Bound states of a waveguide link with two leads

· · · · ← A ·
· · · · · B C
· · · · D E ·
· · · F G · ·
H I J K L M N
O P Q R S T ·
· U · V · ↓ ·

The lettered columns are 2, 3, 1, 2, 3, 3 and 2 wide, and the rows, from the top, 1, 2, 2, 3, 3, 3 and 1 high. Each arrow continues its row or column to infinity. With hard walls, bound the eigenvalues λₙ of −∇² below the continuum.

Bounds are rounded outwards (lower ones down, upper ones up). Gaps and binding energies come from the printed numbers.

The leads are 1 and 3 wide, so the continuum's edge is π²/9 = 1.096623. Hersch's method gives each shared border its own number p, and adds p∫ψ² over that border to the energy on one side and −p∫ψ² on the other, which changes nothing in total. Each piece then separates into intervals with these Robin coefficients at their ends (∞ at walls), and λ₁ is at least the lowest piece's level. The table gives each interval's two coefficients and its ground state, with rounded constants and coordinates measured within the piece, and adds up the exact levels, each rounded down.

piece | x ends: ground state | y ends: ground state | level ≥
A | (3.1, ∞): sin(0.948(3−x)) | (−1.21, ∞): sinh(0.811(1−y)) | 0.899 − 0.658 = 0.241
B | (∞, 1.5): sin(0.872x) | (−0.74, 1.21): sinh(0.719(2−y) + 0.68) | 0.759 − 0.518 = 0.241
C | (−1.5, ∞): sinh(1.49(2−x)) | (∞, ∞): sin(πy/2) | −2.228 + 2.467 = 0.239
D | (∞, 0.97): sin(0.814x) | (−0.75, ∞): sinh(0.644(2−y)) | 0.663 − 0.415 = 0.248
E | (−0.97, ∞): sinh(0.964(3−x)) | (∞, 0.74): sin(1.08y) | −0.930 + 1.176 = 0.246
F | (∞, −0.18): sin(0.650x) | (−0.5, ∞): sinh(0.429(3−y)) | 0.423 − 0.185 = 0.238
G | (0.18, ∞): sin(0.618(3−x)) | (−0.41, 0.75): sinh(0.385(3−y) + 0.57) | 0.382 − 0.148 = 0.234
H | (∞, −0.48): sin(0.173x) | (−0.1, ∞): sin(0.451(3−y)) | 0.029 + 0.203 = 0.232
I | (0.48, −0.25): sinh(0.188x + 0.41) | (−0.01, ∞): sin(0.517(3−y)) | −0.036 + 0.267 = 0.231
J | (0.25, −0.25): exp(0.25x) | (0.04, ∞): sin(0.548(3−y)) | −0.063 + 0.300 = 0.237
K | (0.25, −0.03): cos(0.299x − 0.70) | (0.08, 0.5): cos(0.378y − 0.21) | 0.089 + 0.142 = 0.231
L | (0.03, 0.4): cos(0.326x − 0.092) | (0.08, 0.41): cos(0.358y − 0.22) | 0.106 + 0.127 = 0.233
M | (−0.4, 0.97): sinh(0.360(3−x) + 0.39) | (0.15, ∞): sin(0.605(3−y)) | −0.130 + 0.365 = 0.235
N | (−0.97, ∞): sinh(0.923(2−x)) | (∞, ∞): sin(πy/3) | −0.852 + 1.096 = 0.244
O | (∞, −0.56): sinh(0.304x) | (∞, 0.1): sin(0.580y) | −0.093 + 0.336 = 0.243
P | (0.56, −0.12): sin(0.234x + 0.40) | (1.27, 0.01): sin(0.424y + 0.32) | 0.054 + 0.179 = 0.233
Q | (0.12, −0.12): exp(0.12x) | (∞, −0.04): sin(0.497y) | −0.015 + 0.246 = 0.231
R | (0.12, 0.07): cos(0.303x − 0.38) | (1.65, −0.08): sin(0.379y + 0.23) | 0.091 + 0.143 = 0.234
S | (−0.07, 0.15): cos(0.122x + 0.52) | (∞, −0.08): sin(0.467y) | 0.014 + 0.218 = 0.232
T | (−0.15, ∞): sin(0.405(3−x)) | (0.93, −0.15): sin(0.258y + 0.27) | 0.164 + 0.066 = 0.230
U | (∞, ∞): sin(πx/3) | (∞, −1.27): sinh(0.925y) | 1.096 − 0.856 = 0.240
V | (∞, ∞): sin(πx/2) | (∞, −1.65): sinh(1.49y) | 2.467 − 2.223 = 0.244

The lead at T, with p = −0.93, has π²/9 − 0.93² ≥ 0.231 and the lead at A, with p = −3.1, has π² − 3.1² ≥ 0.259. So λ₁ ≥ 0.230.

Cutting off a lead 1.5 widths down with a Robin wall of coefficient κ leaves a tail that costs at least its threshold minus κ². So λₙ is at least the smaller of that and the cut region's n-th level, which finite elements bound by Lehmann–Goerisch. The same functions, with tails that decay at the rate κ, give upper bounds. Binding is the edge minus the upper bound.

n | widest lead's κ | lower | upper | binding/edge | gap/binding
1 | 0.9177 | 0.254117 | 0.254120 | 76.8% | 0.00036%
2 | 0.822 | 0.420654 | 0.420657 | 61.6% | 0.00044%
3 | 0.6928 | 0.616491 | 0.616503 | 43.8% | 0.0025%
4 | 0.6165 | 0.716426 | 0.716432 | 34.7% | 0.0016%
5 | 0.2943 | 1.00997 | 1.00999 | 7.90% | 0.023%
6 | 0.2171 | 1.04944 | 1.04948 | 4.30% | 0.085%
7 | 0.1035 | 1.085861 | 1.085901 | 0.98% | 0.37%

Neumann cuts at the arrows' tails (Robin ones in narrower leads) leave level 8 at or above 1.213, so exactly seven levels lie below the edge. The maps give the trial probabilities in percent (uncertified), with the sign of ψ, or ± where both signs matter.

n = 1, with under 1% in the leads:
 ·  ·  ·  ·  · <1  ·
 ·  ·  ·  ·  · <1 <1
 ·  ·  ·  · <1 <1  ·
 ·  ·  ·  2  3  ·  ·
<1  6  5 17 24  4 <1
<1  7  4 11 14  3  ·
 · <1  · <1  ·  ·  ·

n = 2, with under 1% in the leads:
  ·   ·   ·   ·   ·  <1   ·
  ·   ·   ·   ·   ·  <1  <1
  ·   ·   ·   ·  <1  <1   ·
  ·   ·   ·  <1  −2   ·   ·
 +3 +19  +4  ±1 −13  −7  <1
 +4 +26  +5  +2  −7  −7   ·
  ·  <1   ·  <1   ·   ·   ·

n = 3, with 1% in the leads:
  ·   ·   ·   ·   ·  <1   ·
  ·   ·   ·   ·   ·  <1  <1
  ·   ·   ·   ·  <1  <1   ·
  ·   ·   ·  −6 −14   ·   ·
 +1  +3  −1 −12 ±11 +14  <1
 +2  +5  <1  −1  +9 +20   ·
  ·  <1   ·  <1   ·   ·   ·

n = 4, with under 1% in the leads:
  ·   ·   ·   ·   ·  <1   ·
  ·   ·   ·   ·   ·  <1  <1
  ·   ·   ·   ·  +1  <1   ·
  ·   ·   ·  +5 +19   ·   ·
 +4  +7  −1  ±6 ±10  +4  <1
 +4  +7  −3 −19  −9  +1   ·
  ·  <1   ·  <1   ·   ·   ·

n = 5, with 3% in the leads:
  ·   ·   ·   ·   ·  <1   ·
  ·   ·   ·   ·   ·  <1  <1
  ·   ·   ·   ·  <1  <1   ·
  ·   ·   ·  −1  −1   ·   ·
 +4  ±8  −9  −6 +10 −11  −1
 +7  ±8  −3  ±3 +14 −11   ·
  ·  <1   ·  <1   ·   ·   ·

n = 6, with 5% in the leads:
  ·   ·   ·   ·   ·  <1   ·
  ·   ·   ·   ·   ·  <1  <1
  ·   ·   ·   ·  +5  +1   ·
  ·   ·   ·  +3 +19   ·   ·
 −2 −11  −4  −6  −6  −2  <1
 ±1 +13  +5  +8  +3  +5   ·
  ·  +1   ·  <1   ·   ·   ·

n = 7, with 31% in the leads:
  ·   ·   ·   ·   ·  <1   ·
  ·   ·   ·   ·   ·  <1  <1
  ·   ·   ·   ·  <1  <1   ·
  ·   ·   ·  <1  <1   ·   ·
 −3  −7  −1  −2  +4 +16  +2
 <1  +9  +4  +2  −6 −13   ·
  ·  <1   ·  <1   ·   ·   ·